HeH²⁺ in a hard spheroid

Let r₁ and r₂ be the distances from z = −2 and z = 2 on the axis. An electron is kept to r₁ + r₂ < 12, with ψ = 0 on the boundary and H = −½∇² − 1/r₁ − 2/r₂, in atomic units. Enclose E, the lowest level with L_z = 2, in the 3D continuum.

Bounds are rounded outwards (lower ones down, upper ones up), as are the least and greatest ratios before they are added. Gaps come from the printed numbers.

Removing the wall and merging the charges gives E ≥ −1/2.

With ξ, η = (r₁ ± r₂)/4 and ψ = (x + iy)² f(ξ)g(η), 2r₁r₂(H − ε)ψ/ψ = α(ξ) + β(η), where
  αf = (1 − ξ²)f″ − 6ξf′ − (8εξ² + 12ξ)f,
  βg = (η² − 1)g″ + 6ηg′ + (8εη² − 4η)g.
For positive f and g that vanish at the wall, min α + min β ≥ 0 proves E ≥ ε, and max α + max β ≤ 0 proves E ≤ ε, since (H − ε)ψ/ψ then has one sign (Barta). Put ξ = 1 + 2t in f and η = 1 − 2t in g, with derivatives in t from now on. When a quotient's numerator and denominator are expanded in t^j(1 − t)^(n − j), it is a weighted mean of the ratios of their coefficients.

At ε = −0.4:
  αf = −(t + t²)f″ − (3 + 6t)f′ − (8.8 + 11.2t − 12.8t²)f, and a finite α needs f″(1) = −(9/2)f′(1),
  f = (1 − t)(54 − 145t + 183t² − 131t³ + 52t⁴ − 9t⁵) = 54 − 199t + 328t² − 314t³ + 183t⁴ − 61t⁵ + 9t⁶,
  α = (121.8 − 161.8t − 10.2t² − 323.8t³ + 1328t⁴ − 1586t⁵ + 766.4t⁶ − 115.2t⁷)/(54 − 145t + 183t² − 131t³ + 52t⁴ − 9t⁵),
  with ratios 121.8/54 ≈ 2.256, 690.8/233 ≈ 2.965, 1576.8/447 ≈ 3.528, 1461.2/499 ≈ 2.928, 957.8/348 ≈ 2.752, 484/150 ≈ 3.227, 114/37 ≈ 3.081, 19.2/4 ≈ 4.800.
  βg = −(t − t²)g″ − (3 − 6t)g′ − (7.2 − 20.8t + 12.8t²)g,
  g = 3 − 5t + 4t² − t³,
  β = (−6.6 + 36.4t − 100.2t² + 130.4t³ − 72t⁴ + 12.8t⁵)/(3 − 5t + 4t² − t³),
  with ratios −6.6/3 ≈ −2.200, 3.4/10 ≈ 0.340, −20.6/14 ≈ −1.471, −17.8/11 ≈ −1.618, 0.8/5 ≈ 0.160, 0.8/1 ≈ 0.800.
Since 2.25 − 2.20 > 0, E ≥ −0.4.

At ε = −0.2:
  αf = −(t + t²)f″ − (3 + 6t)f′ − (10.4 + 17.6t − 6.4t²)f,
  f = (1 − t)(27 − 41t + 22t² − 4t³) = 27 − 68t + 63t² − 26t³ + 4t⁴,
  α = (−76.8 + 59.2t + 281.6t² − 464t³ + 211.2t⁴ − 25.6t⁵)/(27 − 41t + 22t² − 4t³),
  with ratios −76.8/27 ≈ −2.844, −324.8/94 ≈ −3.455, −249.6/128 ≈ −1.950, −32/86 ≈ −0.372, −19.2/29 ≈ −0.662, −14.4/4 ≈ −3.600.
  βg = −(t − t²)g″ − (3 − 6t)g′ − (5.6 − 14.4t + 6.4t²)g,
  g = 3 − 3t + t²,
  β = (−7.8 + 34t − 54t² + 33.6t³ − 6.4t⁴)/(3 − 3t + t²),
  with ratios −7.8/3 ≈ −2.600, 2.8/9 ≈ 0.311, 1.2/10 ≈ 0.120, −3.6/5 ≈ −0.720, −0.6/1 ≈ −0.600.
Since −0.37 + 0.32 < 0, E ≤ −0.2.

Polynomials fitted to flatten α and β do better, and are checked exactly. Numerical solutions guide the fits and each ε. The ranges are taken at ε ≈ E, and gaps are relative to the free level's binding 2/9 for charge 2. Degrees 2 and 3 gave no enclosure.
degree | range of α | range of β | lower | upper | relative gap | seconds
4 | 2.2 | 0.077 | −0.48 | −0.28 | 0.90 | 0.2
6 | 0.031 | 0.0012 | −0.3160 | −0.3144 | 0.0072 | 0.2
8 | 0.0039 | 1.2e-5 | −0.31516 | −0.31499 | 7.7e-4 | 0.2
11 | 3.6e-5 | 4.8e-9 | −0.3150794 | −0.3150778 | 7.2e-6 | 0.2
15 | 4.2e-8 | 4.7e-14 | −0.3150786256 | −0.3150786237 | 8.6e-9 | 0.3
α and β approach the separation constants 0.8019 and −0.8019 (uncertified).

Varying the wall's ξ:
wall's ξ | lower | upper
2.4 | −0.12745 | −0.12744
3 | −0.31508 | −0.31507
3.8 | −0.38698 | −0.38697
4.6 | −0.40442 | −0.40441